Pairing of 8 active neutrons in orbits of a spherical Nilsson potential: quasi-spin bounds

Above a frozen core, the model keeps five levels (2s1/2, 1d3/2, 0h11/2, 1f7/2, 0h9/2) at ε = 0, 0.4, 1.5, 5.5, 6.8 MeV, with room for Ω = 1, 2, 6, 4, 5 time-reversed pairs. All 8 neutrons are paired (seniority 0). With p_j pairs in level j, and S₊ = Σ S_j₊ creating a pair in any state,
H = 0.8 p₂ + 3 p₃ + 11 p₄ + 13.6 p₅ − G S₊S₋, G = 2 MeV.
Bound the lowest energy E in this sector.

Bounds are rounded outwards (lower ones down, upper ones up), and the terms that go into them to the safe side. Gaps come from the printed numbers, unless stated otherwise.

The levels are quasi-spins 1/2, 1, 3, 2, 5/2, with S_j₊S_j₋ = p_j(Ω_j − p_j + 1). The Fermi sea p = (1, 2, 1, 0, 0) gives E ≤ 4.6 − 2·(1·1 + 2·1 + 1·6) = −13.4. The total quasi-spin is ≤ 9, so its Casimir gives S₊S₋ ≤ 4·15 = 60 and E ≥ 4.6 − 2·60 = −115.4. The state φ that attains 60 fills each level to 2/9, and has energy (2/9)·131.6 − 120 ≤ −90.7.

Cauchy–Schwarz. With weights w = 0.08, 0.15, 0.29, 0.22, 0.26 of sum 1, S₊S₋ ≤ Σ S_j₊S_j₋/w_j, so H ≥ Σ f_j(p_j) with convex f_j:
f₁ = −(2/0.08) p(2 − p), increments −25.0
f₂ = 0.8 p − (2/0.15) p(3 − p), increments −25.9, 0.8
f₃ = 3 p − (2/0.29) p(7 − p), increments −38.4, −24.6, −10.8, 3.0, 16.8, 30.6
f₄ = 11 p − (2/0.22) p(5 − p), increments −25.4, −7.2, 11.0, 29.2
f₅ = 13.6 p − (2/0.26) p(6 − p), increments −24.9, −9.5, 5.9, 21.3, 36.7
The 4 smallest increments end at −25.0 (next: −24.9) and give p = (1, 1, 1, 1, 0), so E ≥ −25 − 25.87 − 38.38 − 25.37 + 0 ≥ −114.7.

Schur complement. The state φ draws 4 of 18 places without replacement, so its energy variance is (4·14/17)·[1464.08/18 − (131.6/18)²] ≤ 91.86. Orthogonal to φ the quasi-spin is ≤ 8, so S₊S₋ ≤ 3·14 and H ≥ 4.6 − 2·42 = −79.4. With φ's energy rounded down, the lower root of (−90.76 − E)(−79.4 − E) = 91.86 gives E ≥ −96.23.

Two-level pieces. Write H as a sum of four pieces, each with one step of the spectrum and a share of G, so that E is at least the sum of their minima. With q pairs above level k, a piece is tridiagonal in q, for two quasi-spins that Perron–Frobenius makes maximal.
k | piece | quasi-spins | q | lowest ≥
1 | 0.8 q − 0.08 S₊S₋ | 1/2, 17/2 | 3 to 4 | −1.879
2 | 2.2 q − 0.3 S₊S₋ | 3/2, 15/2 | 1 to 4 | −11.147
3 | 8 q − 1.3 S₊S₋ | 9/2, 9/2 | 0 to 4 | −64.228
4 | 2.6 q − 0.32 S₊S₋ | 13/2, 5/2 | 0 to 4 | −16.987
Piece 1 has diagonal (−1.28, −1.28) and off-diagonal −0.08·(√56). Shifted by 1.879, its pivots are 0.599, 0.00067 > 0.
Piece 2 has diagonal (−3.2, −5.2, −6, −5.6) and off-diagonal −0.3·(√84, √156, 12). Shifted by 11.147, its pivots are 7.95, 5.00, 2.34, 0.00044 > 0.
Piece 3 has diagonal (−31.2, −31, −25.6, −15, 0.8) and off-diagonal −1.3·(√216, √336, √336, √216). Shifted by 64.228, its pivots are 33.0, 22.2, 13.0, 5.62, 0.073 > 0.
Summing all four, E ≥ −94.25.

Barta. No off-diagonal element of H is positive, so E is at least the least local energy Hψ/ψ of any ψ > 0. With the amplitude Π x_j^p_j on each placement of the 4 pairs, Hψ/ψ = Σ 2ε_j p_j − G[4 + (Σ p_j/x_j)(Σ (Ω_j − p_j) x_j)]. For x = 1, 0.9756, 0.9092, 0.7294, 0.6853, the five lowest of the 50 fillings p and the highest are
(0, 0, 0, 0, 4): 54.4 − 2·(4 + 5.8369·12.0093) ≥ −93.80
(0, 0, 4, 0, 0): 12 − 2·(4 + 4.3995·11.1137) ≥ −93.79
(1, 0, 3, 0, 0): 9 − 2·(4 + 4.29961·11.0229) ≥ −93.79
(1, 2, 1, 0, 0): 4.6 − 2·(4 + 4.1499·10.8901) ≥ −93.79
(0, 0, 0, 4, 0): 44 − 2·(4 + 5.484·11.8329) ≥ −93.79
(1, 1, 0, 0, 2): 28 − 2·(4 + 4.9435·11.4043) ≥ −92.76
So E ≥ −93.80.

The projected BCS state (S₁₊ + 0.98 S₂₊ + 0.91 S₃₊ + 0.73 S₄₊ + 0.68 S₅₊)⁴|0⟩/4! has a squared norm of about 654, the t⁴ coefficient of (1 + t) (1 + 0.9604 t)² (1 + 0.8281 t)⁶ (1 + 0.5329 t)⁴ (1 + 0.4624 t)⁵. It has ⟨p⟩ ≈ 0.303, 0.588, 1.57, 0.729, 0.806 and, from unrounded values, Σ 2ε_j⟨p_j⟩ ≤ 24.1695 and ⟨S₊S₋⟩ ≥ 58.72743, so E ≤ 24.1695 − 2·58.72743 ≤ −93.285. Barta's least and greatest local energies Hψ/ψ for a converged ψ > 0 (50 components, 20 ms) give −93.287 ≤ E ≤ −93.286, with ⟨p⟩ ≈ 0.303, 0.583, 1.58, 0.727, 0.811. That upper bound is a gain of 79.886 MeV on the sea, of which this projected state misses 0.0013%.

The column G = 2 gives the gap from each lower bound above to −93.286, as a share of that gain. The other two use their own gains, and retuned, unrounded bounds.
method | G = 0.5 | G = 2 | G = 8 | time
Casimir | 157% | 28% | 6.3% | <1 ms
Cauchy–Schwarz | 59% | 27% | 23% | 0.2 s
Schur | 112% | 3.7% | 0.033% | <1 ms
two-level pieces | 25% | 1.2% | 0.061% | 70 ms
Barta | 9.8% | 0.64% | 0.035% | 30 ms